Quantum bond vibrations in an acyclic C₁₃H₁₅⁺ skeleton

In a Su–Schrieffer–Heeger model without Coulomb terms, 12 π electrons in all, each of spin ½, move on 13 carbon atoms, bonded along 1–2–3–4–5–6–7–8–9, 3–13, 4–12, 6–11, 7–10. The one-electron matrix h has −t on each of the 12 bonds, and each t is the coordinate of its own untruncated oscillator, with the potential (t − 1)²/κ and the quantum ω. In units of an unstrained bond's hopping, κ = 1 and ω = 0.1. Enclose the ground energy E, counted from the free oscillators' zero-point energy.

Bounds are rounded outwards (lower ones down, upper ones up), and both terms of a bond's energy are rounded so as to lower it. The tables' gaps come from the printed numbers.

At t = 1, det(x + h) = x(x − 1)(x + 1)(x⁴ − 4x² + 1)(x⁶ − 7x⁴ + 11x² − 3). The occupied Hückel levels are −2.206, −1.932, −1.338, −1.000, −0.587, −0.518, which before rounding give −15.160. A Lewis structure that doubles 1–2, 3–13, 4–12, 6–11, 7–10, 8–9, at t = 2, gives E ≤ −6·3 = −18.

At any geometry the electrons' energy is at least −tr|X| − μ, with X = h − μ, and tr|X| ≤ tr(A + XA⁻¹X)/2 for every matrix A > 0. That is quadratic in the t's, so H lies above a set of softened harmonic oscillators. For μ = 0 and a diagonal A, each atom adds −A/2. A bond gains −ct², with c the mean of 1/A on its two atoms, and its ground energy is −c/(1 − κc) + (ω/2)(√(1 − κc) − 1).
A = 2.4, as in McClelland's bound, gives E ≥ −13·1.2 − 12(0.7143 + 0.0119) = −24.3144. Better, take A = 1.8 on the six atoms with one bond, 2.4 on the three atoms with two bonds and 2.9 on the four atoms with three bonds:
two bonds of type 1–2: c = 35/72, 1 − κc = 37/72, energy −0.946 − 0.0142
four bonds of type 1–3: c = 235/522, 1 − κc = 287/522, energy −0.8189 − 0.013
four bonds of type 2–3: c = 265/696, 1 − κc = 431/696, energy −0.6149 − 0.0107
two bonds of type 3–3: c = 10/29, 1 − κc = 19/29, energy −0.5264 − 0.0096
So E ≥ −(6·1.8 + 3·2.4 + 4·2.9)/2 − 2·0.9602 − 4·0.8319 − 4·0.6256 − 2·0.536 = −23.6224.

From above, relaxing the bonds to t = 1 + κp, with p the bond order, moves the levels to −3.38, −3.02, −2.34, −1.87, −1.32, −1.18, at an elastic cost of 5.585. From the unrounded levels, that determinant gives E ≤ −20.614, and mixing in states with one phonon and one electron–hole pair gives E ≤ −20.656 (30 ms). The unrounded levels' HOMO–LUMO gap goes from 0.518 to 1.178. The tables give upper minus lower bound relative to the upper bound's gain over Hückel, here 5.496. The choice A = |X|, with μ at the Fermi level, makes the inequality exact at one geometry. At the relaxed one its diagonal is 1.85, 2.26, 2.50, 2.56, 1.85, 2.56, 2.50, 2.26, 1.85, 1.73, 1.57, 1.57, 1.73. The first two rows are worked above, and each later bound is a separate certificate with a full matrix A.
A | E ≥ | gap
a number | −24.3144 | 67%
by number of bonds | −23.6224 | 54%
|X| with every t ≈ 1.63 | no bound: the oscillators are unstable | undefined
|X| at the relaxed geometry | −20.880 | 4.1%
optimized (60 ms) | −20.865 | 3.8%

At the relaxed geometry the comparison potential touches the true one and is convex, so for classical nuclei that geometry is the global minimum (to 10⁻⁶ in energy). The optimized A leaves frequencies of 0.28, 0.36, 0.49, 0.49, 0.59, 0.59, 0.65, 0.68, 0.75, 0.75, 0.78, 0.79 times ω. Against the determinant it loses 0.251, 4.1% of that in the potential's minimum and 95.9% in zero-point energy, while the phonon admixture gains 0.042. Uncertified:
bonds | Hückel p | relaxed t | mean t in the lower bound
1–2, 8–9 | 0.91 | 1.95 | 1.94
2–3, 7–8 | 0.41 | 1.31 | 1.32
3–4, 6–7 | 0.36 | 1.28 | 1.29
3–13, 7–10 | 0.83 | 1.91 | 1.89
4–5, 5–6 | 0.55 | 1.53 | 1.52
4–12, 6–11 | 0.73 | 1.78 | 1.77

one change | range of relaxed t | E ≥, relaxed A | E ≥, optimized A | E ≤ | gap
ω = 0.03 | as above | −20.695 | −20.693 | −20.627 | 1.2%
ω = 0.3 | as above | −21.408 | −21.320 | −20.731 | 11%
ω = 0.5 | as above | −21.937 | −21.742 | −20.795 | 17%
ω = 1 | as above | −23.259 | −22.715 | −20.927 | 31%
κ = 0.1 | 1.04 to 1.09 | −15.727 | −15.727 | −15.697 | 5.6%
κ = 0.2 | 1.07 to 1.18 | −16.294 | −16.293 | −16.238 | 5.1%
κ = 0.3 | 1.10 to 1.28 | −16.862 | −16.860 | −16.782 | 4.8%
κ = 1.2 | 1.32 to 2.15 | unstable | −22.023 | −21.781 | 3.7%
κ = 1.5 | 1.38 to 2.44 | unstable | −23.775 | −23.481 | 3.5%